The best order of 5 unequal ions in a quartic well

5 classical particles move on the x axis: 1 of kind A (charge q = 1, trap energy 0.25x⁴), 3 of kind B (charge q = 2, trap energy 0.5x⁴) and 1 of kind C (charge q = 6, trap energy 1.5x⁴). A pair at distance r adds qq′/r. Find the order in the ground state, and enclose its energy E₀.

Bounds, including the cost of other orders, are rounded outwards (lower ones down, upper ones up), and the closest rival's energy down and its slack up. Percentages come from the printed bounds.

In a fixed order each pair energy is convex in x′ − x, so it lies above its tangent at trial positions, a constant force qq′/r². The particles then decouple. With G the net force on one from the others, minimizing qx⁴/4 − Gx gives E ≥ E_trial − Σ [qx⁴/4 − Gx + ¾(G⁴/q)^(1/3)] for that whole order. Take BBBAC at −1.79, −1.07, −0.32, 0.33, 1.32. For each later particle, a row gives the distance, the pair energy and the force on that particle.
B₁ | 0.72, 5.5556, 7.716 | 1.47, 2.7211, 1.851 | 2.12, 0.9434, 0.445 | 3.11, 3.8585, 1.241
B₂ | 0.75, 5.3333, 7.111 | 1.4, 1.4286, 1.02 | 2.39, 5.0209, 2.101
B₃ | 0.65, 3.0769, 4.734 | 1.64, 7.3171, 4.462
A₄ | 0.99, 6.0606, 6.122
particle | G | qx³ | slack
B₁ | −11.253 | −11.471 | 0.0012
B₂ | −2.516 | −2.45 | 0.00031
B₃ | −0.234 | −0.066 | 0.016
A₄ | 0.077 | 0.036 | 0.0021
C₅ | 13.926 | 13.8 | 0.00025
The rows' pair energies sum to 13.0786 + 11.7828 + 10.394 + 6.0606, and the trap adds 10.3507. The minimum for BBBAC is therefore in [51.646, 51.667].

trial for BBBAC | lower | upper | gap/E₀
equal spacing 0.8 from −1.9, matched to the equilibrium | 42.4 | 52.4 | 19%
equilibrium rounded to 0.1 | 50.0 | 51.8 | 3.5%
equilibrium rounded to 0.01 | 51.646 | 51.667 | 0.041%
equilibrium rounded to 0.001 | 51.66516 | 51.66573 | 0.0011%

The closest rival, ABBBC, taken at −1.98, −1.39, −0.67, 0.13, 1.32, has the unbalanced forces −0.149, 0.035, 0.203, −0.048, −0.111, so it can't go below its energy less its slack, 51.775 − 0.025 = 51.75. Certifying all 10 orders (up to reflection) at their equilibria, in interval arithmetic, took 0.02 s.
rank | order | spacings | E, at least
1 | BBBAC | 0.71, 0.75, 0.65, 0.99 | 51.66570
2 | ABBBC | 0.59, 0.72, 0.80, 1.19 | 51.774
3 | BBABC | 0.71, 0.60, 0.63, 1.17 | 51.810
4 | BABBC | 0.57, 0.58, 0.79, 1.18 | 51.943
5 | ACBBB | 0.96, 1.24, 0.78, 0.73 | 52.024
6 | BBACB | 0.74, 0.64, 1.05, 1.10 | 52.69
7 | ABBCB | 0.61, 0.76, 1.25, 1.11 | 52.78
8 | BABCB | 0.59, 0.61, 1.24, 1.10 | 52.92
9 | ABCBB | 0.61, 1.14, 1.22, 0.75 | 53.35
10 | BACBB | 0.60, 0.97, 1.21, 0.75 | 53.40
The first equilibrium's energy is at most 51.66571. So 51.66570 ≤ E₀ ≤ 51.66571, and the ground state is BBBAC. Any inequivalent order costs at least 0.10 more, about 0.19% of E₀.